Order of two Bloch levels at Γ in a rectangular lattice with plane group p2gg

A particle in the infinite continuum has H = −∇² + V, with

V = 0.3 C₁ + 0.2 C₂ − 0.3 C₃
C₁ = cos x cos y
C₂ = cos 2y
C₃ = sin 2x sin y

The coordinates are the phases bᵢ·r of the cell's reciprocal basis, so ∇² = ∂x² + 0.75∂y², with energies in units of ħ²b₁²/2m. Reciprocal vectors G = (h, j) have integer entries, and |G|² = h² + 0.75j².

At Bloch vector k = (0, 0), sector A is even under (x, y) → (x + π, −y + π), and odd under (−x + π, y + π). Sector B is odd under (−x + π, y + π) and (x + π, −y + π). Bound their lowest levels, E_A and E_B, and Δ = E_B − E_A.

Bounds are rounded outwards (lower ones down, upper ones up). Percentages, and bounds on Δ for this V, come from the printed numbers.

Term by term V ≥ −(0.3×1 + 0.2×1 + 0.3×1) = −0.8, and subdividing the cell proves V ≥ v = −0.522.

Sector A has symmetrized waves of kinetic energy 0.75, 1.75, 4, …, of which eight are needed.

function | kinetic energy t | mean square
f₁ = sin y | 0.75 | 1/2
f₂ = sin x cos y | 1.75 | 1/4
f₃ = sin 2x | 4 | 1/2
f₄ = cos x sin 2y | 4 | 1/4
f₅ = sin 3y | 6.75 | 1/2
f₆ = sin 2x cos 2y | 7 | 1/4
f₇ = sin 3x cos y | 9.75 | 1/4
f₈ = cos 4x sin y | 16.75 | 1/4

C₁f₁ = (1/2) f₄
C₂f₁ = −(1/2) f₁ + (1/2) f₅
C₃f₁ = (1/2) f₃ − (1/2) f₆
Vf₁ = −0.1 f₁ − 0.15 f₃ + 0.15 f₄ + 0.1 f₅ + 0.15 f₆
C₁f₃ = (1/2) f₂ + (1/2) f₇
C₂f₃ = f₆
C₃f₃ = (1/2) f₁ − (1/2) f₈
Vf₃ = −0.15 f₁ + 0.15 f₂ + 0.2 f₆ + 0.15 f₇ + 0.15 f₈

So f₁ has energy θ = 0.75 − 0.1 = 0.65, and squared couplings (after normalization) w₃ = 0.15² = 0.0225, w₄ = 0.15²/2 = 0.01125, w₅ = 0.1² = 0.01 and w₆ = 0.15²/2 = 0.01125. Orthogonal to f₁ and f₃, H ≥ t + v ≥ 1.75 − 0.522 = 1.228. So E = 0.6353 is a lower bound if the Schur complement of H − E on f₁ and f₃ is nonnegative. Each other function lowers that by at most the product of its couplings over t + v − E, which leaves 1/2 × [[a, b], [b, c]], with
a = 0.0147 − 0.01125/2.8427 − 0.01/5.5927 − 0.01125/5.8427 ≥ 0.00702
c = 3.3647 − 0.01125/0.5927 − 0.02/5.8427 − 0.01125/8.5927 − 0.01125/15.5927 ≥ 3.34026
|b| = |−0.15 − 0.015/5.8427| ≤ 0.15257
As a > 0 and ac ≥ b², E_A ≥ 0.6353. From above, f₁ + u f₃ has energy (0.65 − 0.3 u + 4 u²)/(1 + u²), and u = 0.045 gives E_A ≤ 0.6433.

Sector B starts at t = 0.75, 1, 1.75, …, of which eight are needed.

function | t | mean square
g₁ = cos y | 0.75 | 1/2
g₂ = cos x | 1 | 1/2
g₃ = sin x sin y | 1.75 | 1/4
g₄ = cos x cos 2y | 4 | 1/4
g₅ = cos 2x cos y | 4.75 | 1/4
g₆ = cos 3y | 6.75 | 1/2
g₇ = sin 2x sin 2y | 7 | 1/4
g₈ = sin 3x sin y | 9.75 | 1/4

C₁g₁ = (1/2) g₂ + (1/2) g₄
C₂g₁ = (1/2) g₁ + (1/2) g₆
C₃g₁ = (1/2) g₇
Vg₁ = 0.1 g₁ + 0.15 g₂ + 0.15 g₄ + 0.1 g₆ − 0.15 g₇
C₁g₂ = (1/2) g₁ + (1/2) g₅
C₂g₂ = g₄
C₃g₂ = (1/2) g₃ + (1/2) g₈
Vg₂ = 0.15 g₁ − 0.15 g₃ + 0.2 g₄ + 0.15 g₅ − 0.15 g₈

Here θ = 0.75 + 0.1 = 0.85, and w₂ = 0.15² = 0.0225, w₄ = 0.15²/2 = 0.01125, w₆ = 0.1² = 0.01 and w₇ = 0.15²/2 = 0.01125. Keeping g₁ and g₂, with E = 0.746 below 1.75 − 0.522:
a = 0.104 − 0.01125/2.732 − 0.01/5.482 − 0.01125/5.732 ≥ 0.096
c = 0.254 − 0.01125/0.482 − 0.02/2.732 − 0.01125/3.482 − 0.01125/8.482 ≥ 0.2187
|b| = |0.15 − 0.015/2.732| ≤ 0.1446
As a > 0 and ac ≥ b², E_B ≥ 0.746. From above, g₁ + u g₂ has energy (0.85 + 0.3 u + u²)/(1 + u²), and u = −0.62 gives E_B ≤ 0.758.

So far 0.1027 ≤ Δ ≤ 0.1227, which already puts A lower. Now let P project on a sector's n functions of least kinetic energy, listed above or not. Ritz's upper bound ignores the rest. Schur's lower bound keeps the couplings to them, but lowers V to −0.522 among them. Aronszajn's lowers W = V + 0.522 ≥ 0 to WP(PWP)⁻¹PW, and also bounds the second level, which Temple's inequality needs.

sector | n | Ritz (upper) | Schur | Aronszajn | Temple | (upper − best lower)/splitting | time
A | 1 | 0.650 | 0.634 | 0.634 | 0.554 | 14% | 33 ms
A | 4 | 0.6400 | 0.6360 | 0.6361 | 0.6216 | 3.4% | 7 ms
A | 9 | 0.6363556 | 0.6363485 | 0.6363486 | 0.6362747 | 0.0062% | 30 ms
A | 20 | 0.63634889 | 0.63634879 | 0.63634879 | 0.63634725 | 8.8×10⁻⁵% | 23 ms
B | 1 | 0.85 | 0.42 | 0.45 | −0.28 | 352% | 9 ms
B | 3 | 0.7538 | 0.7495 | 0.7495 | 0.6801 | 3.8% | 15 ms
B | 7 | 0.75029 | 0.74987 | 0.74987 | 0.73921 | 0.37% | 9 ms
B | 16 | 0.74989212 | 0.74989176 | 0.74989176 | 0.74987082 | 0.00032% | 10 ms

Hence 0.11354287 ≤ Δ ≤ 0.11354333, and A is lower. Among all the levels at this k (uncertified), E_A is band 2 and E_B is band 3.

First-order perturbation theory gives Δ = 0.2. Second order gives 0.65 − 0.03375/3.25 − 0.01/6 − 0.01125/6.25 ≈ 0.63615 for A, which is provably too low, by about 0.18% of |Δ|. For B it gives 0.85 − 0.0225/0.25 − 0.01125/3.25 − 0.01/6 − 0.01125/6.25 ≈ 0.75307, which is provably too high, by about 2.8% of |Δ|.

By Hellmann–Feynman, ⟨C⟩ is a level's slope in that term's amplitude. The means in the converged states are uncertified, and the last column is proved.

term | mean in f₁ | in state A | in g₁ | in state B | Δ without the term
C₁ | 0 | −0.02 | 0 | −0.46 | [0.206, 0.207]
C₂ | −1/2 | −0.52 | 1/2 | 0.34 | [−0.0649, −0.0648]
C₃ | 0 | 0.06 | 0 | 0.04 | [0.110, 0.111]

Removing C₂ reverses the order.